Free energy of the four-state Potts model with couplings of both signs on the dice lattice with two types of bond

The infinite dice lattice has sites A, B and C in each cell (x,y). With a bare letter meaning cell 0, the bonds of type 1 are the translates of A–B, A–B(−1,0) and A–B(0,−1); those of type 2 are the translates of B–C, B–C(−1,0) and B–C(0,−1). Each site has one of the colours a, b, c, d, and δᵢⱼ is 1 for equal colours and 0 otherwise. The Boltzmann weight has a factor (6/5)^δᵢⱼ for each bond of type 1 and (1/8)^δᵢⱼ for each bond of type 2. Z sums these weights on a box of N sites with free boundaries. Bound p = lim (ln Z)/N, which is −βf per site.

Bounds are rounded outwards (lower ones down, upper ones up). Gaps and percentages come from the printed numbers.

Give the states a, b, c, d independent probabilities (2/9, 5/18, 2/9, 5/18) on A; (1/32, 15/32, 1/32, 15/32) on B; (15/32, 1/32, 15/32, 1/32) on C. By Gibbs–Bogoliubov, p is at least any state's entropy plus its mean log weight, here 1.0780 + 0.2743 ln(6/5) + 0.0586 ln(1/8), so p ≥ 1.0061.

Order the sites by y, then x, then letter, and write the weight as a product of one factor W per site, which depends on that site and on a few earlier ones, its shield. Summing over the last site turns its W into a number R(shield), and so on backwards, so each site multiplies Z by between min R and max R. Moving a positive factor from some sites in one W to their translates in another leaves p unchanged, and can make R more even. Each site is numbered 0, and its shield 1, 2, … is the first k of its list, but always includes those before the semicolon, with which it interacts.
A: B(−1,0), B(0,−1); C(−1,0), C(0,−1), C(1,−1), B(1,−1), C(2,−1)
B: A, C(−1,0), C(0,−1); C(1,−1), B(1,−1), C(2,−1), C(−2,0)
C: B; C(1,−1), C(2,−1), C(−1,0), C(3,−1), B(2,−1), C(−2,0)
Shield states are listed up to permuting the colours.

With nothing moved, only the sites that interact with site 0 matter.
A: W = (6/5)^(δ₀₁ + δ₀₂), so R(aa) = 36/25 + 3 = 111/25, R(ab) = 2×6/5 + 2 = 22/5.
B: W = (6/5)^δ₀₁ · (1/8)^(δ₀₂ + δ₀₃), so R(aaa) = 3/160 + 3 = 483/160, R(aab) = R(aba) = 3/20 + 1/8 + 2 = 91/40, R(abb) = 6/5 + 1/64 + 2 = 1029/320, R(abc) = 6/5 + 2×1/8 + 1 = 49/20.
C: W = (1/8)^δ₀₁, and R = 1/8 + 3 = 25/8 always.
Hence 22/5 × 91/40 × 25/8 ≤ e^(3p) ≤ 111/25 × 1029/320 × 25/8, and 1.147 ≤ p ≤ 1.267.

At k = 2, move factors from 2,3 of B to 0,2 of C.
A: W = (6/5)^(δ₀₁ + δ₀₂), so R(aa) = 36/25 + 3 = 111/25, R(ab) = 2×6/5 + 2 = 22/5.
B: W = (6/5)^δ₀₁ · (1/8)^(δ₀₂ + δ₀₃) · (3/4)^δ₂₃, so R(aaa) = 0.014 + 3×0.750 = 2.264, R(aab) = R(aba) = 0.150 + 0.125 + 2 = 2.275, R(abb) = 0.900 + 0.012 + 2×0.750 = 2.412, R(abc) = 1.200 + 2×0.125 + 1 = 2.450.
C: W = (1/8)^δ₀₁ · (4/3)^δ₀₂, so R(aa) = 1/6 + 3 = 19/6, R(ab) = 1/8 + 4/3 + 2 = 83/24.
Hence, rounding outwards, 22/5 × 2.264 × 19/6 ≤ e^(3p) ≤ 111/25 × 2.450 × 83/24, and 1.150 ≤ p ≤ 1.210.

At k = 4, move factors from 1,2 of B to 0,3 of A; 1,3 of B to 0,4 of A; 2,3 of B to 0,2 of C; 2,4 of B to 0,3 of C; 3,4 of B to 4,0 of C and 1,2 of C to 0,4 of B.
A: W = (6/5)^(δ₀₁ + δ₀₂) · (19/20)^(δ₀₃ + δ₀₄), so R(aaaa) = 4.300, R(aaab) = R(aaba) = 4.318, R(aabb) = 1.440 + 0.903 + 2 = 4.343, R(aabc) = 4.340, R(abaa) = R(abbb) = 4.283, R(abab) = R(abba) = 2×1.140 + 2 = 4.280, R(abcc) = 4.303, R(abcd) = 4.300, and otherwise R = 4.290.
B: W = (6/5)^δ₀₁ · (1/8)^(δ₀₂ + δ₀₃) · (20/19)^(δ₁₂ + δ₁₃) · (14/19)^δ₂₃ · (62/63)^(δ₂₄ + δ₃₄) · (10/11)^δ₀₄, so R(aaaa) = 2.386, R(aaab) = 2.390, R(aaba) = R(abaa) = 2.343, R(aabb) = R(abab) = 2.345, R(aabc) = R(abac) = 2.299, R(abba) = 0.8038 + 0.0115 + 2×0.7368 ≈ 2.289, R(abbb) = 2.294, R(abbc) = 2.302, R(abca) = 2.341, R(abcb) = R(abcc) = 1.181 + 0.112 + 0.123 + 0.984 = 2.400, R(abcd) = 2.359.
C: W = (1/8)^δ₀₁ · (19/14)^δ₀₂ · (63/62)^(δ₀₃ + δ₀₄) · (11/10)^δ₁₂, so R(aaaa) = 3.493, R(aaab) = R(aaba) = 3.507, R(aabb) = 3.522, R(aabc) = 3.522, R(abaa) = 0.129 + 1.357 + 2 = 3.486, R(abab) = R(abba) = 3.506, R(abac) = R(abca) = 3.500, R(abbb) = 0.125 + 1.401 + 2 = 3.526, R(abbc) = R(abcb) = 3.520, R(abcc) = 3.515, R(abcd) = 3.514.
Hence, rounding outwards, 4.280 × 2.289 × 3.486 ≤ e^(3p) ≤ 4.343 × 2.400 × 3.527, and 1.176 ≤ p ≤ 1.202.

Next, arbitrary moved factors are optimized for each side separately, the lower one by a local search. The upper bound is then the Markov entropy decomposition, which replaces the entropy per site by that of a site given its shield. Gaps are relative to Δ = p − 0.9120, the gain over uniformly random states, which is 0.277 at the midpoint of the best bounds.
k | shield states | p ≥ | p ≤ | gap/Δ | time
1 | 8 | 1.147 | 1.267 | 43% | 0.1 s
2 | 9 | 1.153 | 1.208 | 20% | 0.2 s
3 | 15 | 1.153 | 1.203 | 18% | 0.2 s
4 | 45 | 1.1852 | 1.1923 | 2.6% | 0.4 s
5 | 153 | 1.1867 | 1.1906 | 1.4% | 0.6 s
6 | 561 | 1.1883 | 1.1903 | 0.72% | 4 s
7 | 2,145 | 1.1885 | 1.1898 | 0.47% | 2 s

Adding C(0,−1) for A, C(1,−1) for B and C(−1,0) for C at k = 4 divides the gap by 7.0, while adding C(−1,0) for A and C(2,−1) for C at k = 3 removes 9.1% of it. The Bethe approximation, 1.1882, lies 0.11% of Δ below the best lower bound. At k = 6, the upper bound is 1.267 with nothing moved, no better with one-site factors, 1.1957 with pairs, 1.1905 with triples and 1.1903 with four-site factors, as with all factors.

The local distribution that attains the k = 7 upper bound has, uncertified, ⟨δᵢⱼ⟩ = 0.297 on type 1 and ⟨δᵢⱼ⟩ = 0.039 on type 2, against 0.274 and 0.059 in the product state. With the weight (1/8)^(δᵢⱼ) changed to w^(δᵢⱼ), the bounds on p are these.
w | product state ≥ | k = 6 ≥ | k = 6 ≤
1/15 | 0.984 | 1.1696 | 1.1722
1/10 | 0.995 | 1.1803 | 1.1826
1/8 | 1.006 | 1.1883 | 1.1903
1/6 | 1.027 | 1.2015 | 1.2031
1/5 | 1.047 | 1.2119 | 1.2133
1/3 | 1.157 | 1.25265 | 1.25344